Building Bazley's bound for ¹Σ⁺, ³Σ⁺ and ³Π in Li₂H₂⁶⁺ (line with spacings R, 2R and R, R = 1.25 bohr)

Two electrons move in the continuum around fixed nuclei: Li(1), Li(2), H(1) and H(2) lie on a line in that order, with spacings R, 2R and R, where R = 1.25. In atomic units Ĥ = h₁ + h₂ + 1/r₁₂, with h = −∇²/2 − 3/r_Li(1) − 3/r_Li(2) − 1/r_H(1) − 1/r_H(2). Energies omit the nuclear repulsion, 1/1.25 + 9/1.25 + 3/2.5 + 2·3/3.75 + 3/5 = 11.4. The point group is C∞v, of whose rotations about the z axis only multiples of 45° are used to sort the states. In each of the sectors ¹Σ⁺ (totally symmetric), ³Σ⁺ and ³Π (transforming like x), the levels are E₀ ≤ E₁ ≤ …, with each multiplet counted once. Which configurations carry the lower bound on E₀?

Bounds are rounded outwards (lower ones down, upper ones up). Gaps and percentages come from the printed numbers.

The states of h below −1.4 are counted by the eigenvalues above 1 of its Birman–Schwinger kernel. Expanding that in 2024 Sturmians, with a bound on the rest, shows that eigenvalue number 32 is at most 0.982, so there are only 31: 11×σ + 6×π + 3×δ + φ. Gaussian orbitals |i⟩ approximate those, and 2×π + 3×σ more, marked °, allow for correlation. Bounds on their residuals prove h ≥ Σ eᵢ|i⟩⟨i| − 1.4(1 − P), where P projects on all 38. These are the main ones used below, with their radius about the centre of charge, their mean inverse distance from each kind of centre (which shows where they sit) and their e:

orbital | √⟨r²⟩ | ⟨1/r_Li(1)⟩ | ⟨1/r_Li(2)⟩ | ⟨1/r_H(1)⟩ | ⟨1/r_H(2)⟩ | e
1σ | 1.12 | 1.70 | 2.09 | 0.34 | 0.24 | −7.955
2σ | 1.33 | 2.21 | 1.85 | 0.33 | 0.23 | −6.864
1π | 1.53 | 0.86 | 0.92 | 0.32 | 0.23 | −3.781
3σ | 1.75 | 0.48 | 0.76 | 0.78 | 0.44 | −3.442
4σ | 1.9 | 0.84 | 0.83 | 0.37 | 0.26 | −3.100
5σ | 2.4 | 0.67 | 0.66 | 0.76 | 0.57 | −2.953
6σ | 2.6 | 0.67 | 0.58 | 0.50 | 0.47 | −2.685
2π | 2.0 | 0.68 | 0.67 | 0.37 | 0.26 | −2.672
3π | 2.7 | 0.43 | 0.52 | 0.39 | 0.29 | −2.152
7σ | 3.2 | 0.39 | 0.43 | 0.69 | 0.80 | −2.019
4π | 2.9 | 0.41 | 0.40 | 0.44 | 0.35 | −1.910
8σ | 3.0 | 0.34 | 0.48 | 0.38 | 0.35 | −1.902
7π° | 2.0 | 0.81 | 1.19 | 0.32 | 0.24 | −1.177
12σ° | 2.2 | 0.99 | 1.20 | 0.41 | 0.30 | −0.868
13σ° | 1.9 | 1.55 | 2.28 | 0.34 | 0.24 | −0.686

Without repulsion a configuration has its bare energy, the sum of its e. A state with an electron outside P is only known to lie above −7.955 − 1.4 = −9.355, a ceiling on every bound from these orbitals. Bazley's projection restores part of the repulsion: by Cauchy–Schwarz, 1/r₁₂ is at least the operator that is (Q r₁₂ Q)⁻¹ on a set Q of configurations and 0 elsewhere, so that replacement lowers every level. A bound is set either by an eigenvalue of the matrix inside Q or by something left outside. Q starts from the lowest configuration. Each later step adds the lowest one outside if that holds the bound down, and otherwise the one that gains most at that step. The first few give a certificate: with their bare energies D on a diagonal and a rounded matrix M ≥ Q r₁₂ Q, completing squares in D + M⁻¹ − x leaves as many negative ones as there are eigenvalues below x. That is done with the exact M⁻¹ and shown rounded, without terms under 0.0005, and rounding M and x can leave it a little below the table's row for the same configurations. The conclusions use each table's last row, and not these short certificates.

¹Σ⁺ has 14·15/2 (σ⊗σ) + 8·9/2 (π⊗π) + 3·4/2 (δ⊗δ) + 1·2/2 (φ⊗φ) = 148 configurations. From above, 256 correlated Gaussians give −14.6412, which leaves 1.2688 to recover from bare (1σ)².

added to Q | its bare energy | bound set by | E₀ ≥ | recovered
(1σ)² | −7.955 − 7.955 = −15.910 | Q's matrix | −14.863 | 82.5%
(2σ)² | −6.864 − 6.864 = −13.728 | 1σ 2σ | −14.819 | 86.0%
1σ 2σ | −7.955 − 6.864 = −14.819 | Q's matrix | −14.804 | 87.2%
1σ 3σ | −7.955 − 3.442 = −11.397 | Q's matrix | −14.794 | 88.0%
1σ 4σ | −7.955 − 3.100 = −11.055 | Q's matrix | −14.786 | 88.6%
1σ 13σ° | −7.955 − 0.686 = −8.641 | Q's matrix | −14.780 | 89.1%
1σ 8σ | −7.955 − 1.902 = −9.857 | Q's matrix | −14.774 | 89.5%
all 148 |  | Q's matrix | −14.707 | 94.8%

For the first three, with x = −14.805:

rows of M | rows of M⁻¹, to four decimals | diagonal of D + M⁻¹ − x
0.955  −0.318  0.067 | 1.1660  0.3419  −0.0718 | 0.0610
−0.318  1.068  −0.078 | 0.3419  1.0441  0.0816 | 2.1211
0.067  −0.078  0.717 | −0.0718  0.0816  1.4103 | 1.3963

The quadratic form is about 2.121(v₂ + 0.161v₁ + 0.038v₃)² + 1.393(v₃ − 0.061v₁)² + 0.0007v₁². Outside Q nothing is below 1σ 3σ at −11.397, so E₀ ≥ −14.805, against the table's −14.804.

³Σ⁺ has 14·13/2 (σ⊗σ) + 8·7/2 (π⊗π) + 3·2/2 (δ⊗δ) = 122 configurations. From above, 256 correlated Gaussians give −13.9933, which leaves 0.8257 to recover from bare 1σ 2σ.

added to Q | its bare energy | bound set by | E₀ ≥ | recovered
1σ 2σ | −7.955 − 6.864 = −14.819 | Q's matrix | −14.080 | 89.5%
2σ 3σ | −6.864 − 3.442 = −10.306 | Q's matrix | −14.072 | 90.5%
2σ 5σ | −6.864 − 2.953 = −9.817 | Q's matrix | −14.060 | 91.9%
2σ 12σ° | −6.864 − 0.868 = −7.732 | Q's matrix | −14.053 | 92.8%
2σ 7σ | −6.864 − 2.019 = −8.883 | Q's matrix | −14.049 | 93.3%
2σ 8σ | −6.864 − 1.902 = −8.766 | Q's matrix | −14.045 | 93.7%
1σ 6σ | −7.955 − 2.685 = −10.640 | Q's matrix | −14.043 | 94.0%
all 122 |  | Q's matrix | −14.021 | 96.6%

For the first three, with x = −14.061:

rows of M | rows of M⁻¹, to four decimals | diagonal of D + M⁻¹ − x
1.353  −0.189  −0.195 | 0.7619  0.0825  0.0782 | 0.0039
−0.189  2.356  −0.643 | 0.0825  0.4644  0.1221 | 4.2194
−0.195  −0.643  2.578 | 0.0782  0.1221  0.4243 | 4.6683

The quadratic form is about 4.668(v₃ + 0.017v₁ + 0.026v₂)² + 4.216(v₂ + 0.019v₁)² + 0.0010v₁². Outside Q nothing is below 1σ 3σ at −11.397, so E₀ ≥ −14.061, against the table's −14.060.

³Π has 14·8 (σ⊗π) + 8·3 (π⊗δ) + 3·1 (δ⊗φ) = 139 configurations. From above, 256 correlated Gaussians give −10.9554, which leaves 0.7806 to recover from bare 1σ 1π.

added to Q | its bare energy | bound set by | E₀ ≥ | recovered
1σ 1π | −7.955 − 3.781 = −11.736 | Q's matrix | −11.046 | 88.4%
1σ 3π | −7.955 − 2.152 = −10.107 | Q's matrix | −11.035 | 89.8%
2σ 2π | −6.864 − 2.672 = −9.536 | Q's matrix | −11.027 | 90.8%
1σ 7π° | −7.955 − 1.177 = −9.132 | Q's matrix | −11.020 | 91.7%
1σ 4π | −7.955 − 1.910 = −9.865 | Q's matrix | −11.014 | 92.5%
1π 4σ | −3.781 − 3.100 = −6.881 | Q's matrix | −11.010 | 93.0%
1π 3σ | −3.781 − 3.442 = −7.223 | Q's matrix | −11.007 | 93.4%
all 139 |  | Q's matrix | −10.980 | 96.8%

For the first three, with x = −11.028:

rows of M | rows of M⁻¹, to four decimals | diagonal of D + M⁻¹ − x
1.450  −0.296  −0.219 | 0.7155  0.0729  0.0728 | 0.0075
−0.296  2.729  0.176 | 0.0729  0.3760  −0.0254 | 1.2970
−0.219  0.176  1.975 | 0.0728  −0.0254  0.5167 | 2.0087

The quadratic form is about 2.009(v₃ + 0.036v₁ − 0.013v₂)² + 1.297(v₂ + 0.057v₁)² + 0.0007v₁². Outside Q nothing is below 2σ 1π at −10.645, so E₀ ≥ −11.028, against the table's −11.027.

Taking out of the full Q every configuration with an orbital of one symmetry lowers the bounds by:

orbitals | ¹Σ⁺ | ³Σ⁺ | ³Π
σ | 1.203 (to bare (1σ)²) | 0.798 (to bare 1σ 2σ) | 0.756 (to bare 1σ 1π)
π | 0.022 | 0.004 | 0.756 (to bare 1σ 1π)
δ | under 0.001 | under 0.001 | 0.004
φ | under 0.001 | unused | under 0.001

The full bounds took 32 s. In the vector that attains each (uncertified), the slack comes from the projected repulsion and from replacing h by e. Those two parts reach from the unrounded bound up to that vector's own true energy, and so need not add up to the gap to the Gaussians' upper bound. That gap is also given relative to the ionization energy (the ion's ground energy, from a separate trial function, less this level's upper bound: −7.947 + 14.641 = 6.694 for ¹Σ⁺, −7.947 + 13.993 = 6.046 for ³Σ⁺, −7.947 + 10.955 = 3.008 for ³Π).

sector | leading weights | true − projected repulsion | ⟨h₁ + h₂⟩ − bare | gap
¹Σ⁺ | (1σ)² 0.954, (2σ)² 0.036, 1σ 2σ 0.0051 | 1.1530 − 1.0969 = 0.0561 | 0.0175 | 0.0658 (0.98%)
³Σ⁺ | 1σ 2σ 0.998, 2σ 5σ 0.00055, 2σ 3σ 0.00050 | 0.7964 − 0.7875 = 0.0089 | 0.0197 | 0.0277 (0.46%)
³Π | 1σ 1π 0.986, 1σ 3π 0.0067, 2σ 2π 0.0024 | 0.7420 − 0.7269 = 0.0151 | 0.0131 | 0.0246 (0.82%)